Shifting the density of three strictly correlated atoms on 9 sites of a square lattice

A finite lattice model has three atoms, at most one per site. The sites are A (0,0), B (1,0), C (5,0), D (7,1), E (8,1), F (6,2), G (7,2), H (5,3), J (6,3):

  A B       C
                D E
              F G
            H J

The soft-core pair energy 100/(1 + r⁶/27) is rounded to w = 96, 77, 18, 5, 4, 3, 1, 1, 0, 0, 0, 0, 0, 0, 0, 0, 0 at squared distances r² = 1, 2, 5, 8, 9, 10, 13, 16, 25, 29, 34, 37, 40, 45, 50, 53, 65. For 0 ≤ x ≤ 0.6 the mean occupations are ρ = A 0.3, B 0.4, C 0.1 + x, D 0.2, E 0.6 − x, F x, G 0.3, H 0.6 − x, J 0.5. A plan is a mixture of configurations (lists of occupied sites) with these means, and V(x) is the least mean repulsion of any plan.

The pair energies are
   B C  D  E  F  G  H  J
A 96 0  0  0  0  0  0  0
B    1  0  0  0  0  0  0
C      18  3 18  5  4  3
D         96 77 96  5 18
E            18 77  1  5
F               96 77 96
G                  18 77
H                     96

Lower bounds. For a potential u on the sites, let c be the least of repulsion minus summed u over the 84 configurations. Averaging over a plan gives V(x) ≥ c + Σ u_i ρ_i(x), a line of slope u_C + u_F − u_E − u_H. Each u below is optimal at the stated x, and a configuration that attains c is in brackets.
1. At x = 0, u = (0, 0, 6, 91, 78, 104, 104, 97, 110) has c = 5 − 188 = −183 (ADH) and Σuρ = 210 − 65x, so V ≥ 27 − 65x.
2. At x = 0.6, u = (0, 1, 22, 53, 21, 131, 99, 41, 99) has c = 18 − 153 = −135 (ACF) and Σuρ = 129.6 + 91x, so V ≥ −5.4 + 91x.
3. Lines 1 and 2 cross at x ≈ 0.21, where u = (0, 0, 9, 25, 9, 103, 44, 68, 87) has c = 18 − 112 = −94 (ACF) and Σuρ = 108.8 + 35x, so V ≥ 14.8 + 35x.
4. Lines 1 and 3 cross at x ≈ 0.12, where u = (0, 0, 6, 32, 19, 104, 45, 78, 91) has c = 5 − 110 = −105 (ADH) and Σuρ = 124.2 + 13x, so V ≥ 19.2 + 13x.
5. Lines 2 and 3 cross at x ≈ 0.36, where u = (0, 0, 9, 25, 9, 103, 83, 29, 87) has c = 18 − 112 = −94 (ACF) and Σuρ = 97.1 + 74x, so V ≥ 3.1 + 74x.

Upper bounds. At both ends, and wherever the highest line changes, a plan attains it:
x = 0: 0.3 BEJ + 0.2 ADH + 0.1 AGH + 0.1 BGH + 0.1 CEJ + 0.1 EGH + 0.1 EHJ costs 0.3·5 + 0.2·5 + 0.1·18 + 0.1·18 + 0.1·11 + 0.1·96 + 0.1·102 = 27.
Lines 1 and 4, x = 7.8/78 = 0.1: 0.2 BEJ + 0.2 BGH + 0.2 CEJ + 0.1 ADH + 0.1 ADJ + 0.1 AGH + 0.1 EFH costs 0.2·5 + 0.2·18 + 0.2·11 + 0.1·5 + 0.1·18 + 0.1·18 + 0.1·96 = 20.5.
Lines 4 and 3, x = 4.4/22 = 0.2: 0.3 BGH + 0.3 CEJ + 0.2 ADJ + 0.1 AEF + 0.1 BFH costs 0.3·18 + 0.3·11 + 0.2·18 + 0.1·18 + 0.1·77 = 21.8.
Lines 3 and 5, x = 11.7/39 = 0.3: 0.2 ADJ + 0.2 BGH + 0.2 CEJ + 0.1 ACF + 0.1 BEF + 0.1 BFJ + 0.1 CGH costs 0.2·18 + 0.2·18 + 0.2·11 + 0.1·18 + 0.1·18 + 0.1·96 + 0.1·27 = 25.3.
Lines 5 and 2, x = 8.5/17 = 0.5: 0.3 ACF + 0.2 BDJ + 0.2 CGJ + 0.1 BEF + 0.1 BFJ + 0.1 CGH costs 0.3·18 + 0.2·18 + 0.2·85 + 0.1·18 + 0.1·96 + 0.1·27 = 40.1.
x = 0.6: 0.3 ACF + 0.2 CGJ + 0.1 BCF + 0.1 BDJ + 0.1 BFG + 0.1 BFJ + 0.1 CDJ costs 0.3·18 + 0.2·85 + 0.1·19 + 0.1·18 + 0.1·96 + 0.1·96 + 0.1·39 = 49.2.
Mixing neighbouring plans attains it in between, so V is exact throughout. Its greatest sag below its end-to-end chord is 12.8, and relative to that the largest gap was 67% with 2 lines and 18% with 3 or 4.

At a kink two potentials are optimal, so their difference stops a combination of counts n from fluctuating:
x | slope | in every optimal plan
0.1 | −65 → 13 | 59n(DEG) + 19n(HJ) = 78
0.2 | 13 → 35 | 13n(C) + 10n(AB) + 9n(FG) + 6n(J) + 3n(D) = 19, and also n(ABC) = 1
0.3 | 35 → 74 | n(G) − n(H) = 0
0.5 | 74 → 91 | 16n(DF) + 4n(G) + n(C) − 11n(B) − 12n(A) = 5, and also n(BC) = 1
For any bias b between −65 and 13, V(x) − bx is least at x = 0.1.